Free energy of a mixed-spin Heisenberg cluster of five sites

Quantum spins a, d of size 1 and b, c, e of size 5/2 have H = ΣJ S·S′ = a·b + a·e + c·d + d·e − (a·d + b·c). With ħ and Boltzmann's constant 1, bound F = −T ln Z at T = 5.

Bounds are rounded outwards (lower ones down, upper ones up), and the gaps between them come from the printed numbers.

There are 3² × 6³ = 1944 states. With X = S(S + 1) = 2 and 35/4, the means mₙ of Hⁿ over them are m₁ = 0, m₂ = ΣJ²XX′/3 = (4×2×(35/4) + 2² + (35/4)²)/3 = 803/16 and, with one triangle, ade, m₃ = (2/3)ΣΠ(JX) − ΣJ³XX′/6 = (2/3)(−35) − (−169/16)/6 = −2071/96. Exact integer traces give the next ones as 1688021/256, −94772395/6912.

Adding angular momenta, a·(b + e) ≥ −6, −a·d ≥ −1, −b·c ≥ −25/4 and d·(c + e) ≥ −6, so H ≥ −77/4. Likewise a·(b + e) ≤ 5, −a·d ≤ 2, −b·c ≤ 35/4 and d·(c + e) ≤ 5, so H ≤ 83/4.

Z/1944 is the mean over the spectrum of φ(x) = exp(−(1/5)x), whose derivatives alternate in sign. A Gauss, Radau or Lobatto rule replaces the spectrum by a few weighted nodes with the same first K moments. It fixes none, one or both of those two ends as nodes, and the others are the roots of an orthogonal polynomial. By Hermite's remainder it overestimates Z if it has a node at −77/4, and otherwise underestimates it.
K = 2: Radau gives (73/612) φ(−77/4) + (539/612) φ(73/28) ≈ 5.6054 + 0.5229, so F ≥ −46.928.
   Radau gives 0.8956 φ(−803/332) + (803/7692) φ(83/4) ≈ 1.4528 + 0.0016, so F ≤ −39.735.
K = 3: Lobatto gives 0.07162 φ(−77/4) + 0.8736 φ(0.2773) + 0.05477 φ(83/4) ≈ 3.366 + 0.826 + 0.001, so F ≥ −45.030.
   Gauss, from the roots of 38544x² + 16568x − 1934427, gives 0.48484 φ(−7.3025) + 0.5152 φ(6.873) ≈ 2.089 + 0.130, so F ≤ −41.847.
K = 4: Radau, from the roots of x² − 4.567x − 37.16, gives 0.03092 φ(−77/4) + 0.6088 φ(−4.226) + 0.3603 φ(8.793) ≈ 1.453 + 1.418 + 0.062, so F ≥ −43.243.
   Radau, from the roots of x² + 4.748x − 39.74, gives 0.3498 φ(−9.110) + 0.6289 φ(4.362) + 0.02134 φ(83/4) ≈ 2.163 + 0.263 + 0.0003, so F ≤ −42.294.
K = 5: Lobatto, from the roots of x² − 0.8409x − 38.19, gives 0.02242 φ(−77/4) + 0.4998 φ(−5.774) + 0.4666 φ(6.615) + 0.01114 φ(83/4) ≈ 1.054 + 1.586 + 0.124 + 0.0002, so F ≥ −42.947.
   Gauss, from the roots of x³ + 2.40895x² − 130.348x − 99.3264, gives 0.158252 φ(−12.3284) + 0.61545 φ(−0.75478) + 0.2263 φ(10.67) ≈ 1.8629 + 0.7157 + 0.0268, so F ≤ −42.650.
K = 6: Radau, from the roots of x³ − 5.011x² − 96.46x + 176.4, gives 0.013894 φ(−77/4) + 0.29154 φ(−8.597) + 0.53953 φ(1.727) + 0.15504 φ(11.88) ≈ 0.653 + 1.627 + 0.382 + 0.014, so F ≥ −42.785.
   Radau, from the roots of x³ + 7.35564x² − 106.862x − 295.925, gives 0.108367 φ(−13.6098) + 0.56854 φ(−2.4874) + 0.3177 φ(8.742) + 0.005388 φ(83/4) ≈ 1.6483 + 0.9350 + 0.0553 + 0.0001, so F ≤ −42.713.

Twenty traces took 0.9 s. Gaps are relative to −T ln 1944 − F, which is 4.89 at the last row's midpoint, and K = 11 is skipped.
K | F ≥ | F ≤ | gap
6 | −42.785 | −42.713 | 1.5%
7 | −42.765 | −42.748 | 0.35%
8 | −42.7560 | −42.7528 | 0.065%
9 | −42.75514 | −42.75458 | 0.011%
10 | −42.754834 | −42.754742 | 0.0019%
12 | −42.7548018 | −42.7547999 | 3.9×10⁻⁵%
For the lower bound at K = 6, the bond-by-bond floor −85/4 gives −42.803, and the floor −18.93 from a certified diagonalization gives −42.782.

The susceptibility has χT = tr M²e^(−H/T)/Z, with M = ΣSᶻ. The same rules bound that trace, on the spectrum weighted by M², and it is divided by the opposite bound on Z. The mean of M² over all states is ΣX/3 = 121/12, that of M²H is (2/9)ΣJXX′ = −169/72, and higher powers of H give 272893/576, −1030781/1728, 5087750807/82944. With K = 12:
T | F ≥ | F ≤ | χT ≥ | χT ≤
20 | −152.709 | −152.708 | 10.161 | 10.162
10 | −78.234 | −78.233 | 10.177 | 10.178
5 | −42.755 | −42.754 | 10.148 | 10.149
5/2 | −27.716 | −27.714 | 10.352 | 10.363
5/4 | −22.46 | −22.38 | 10.47 | 11.68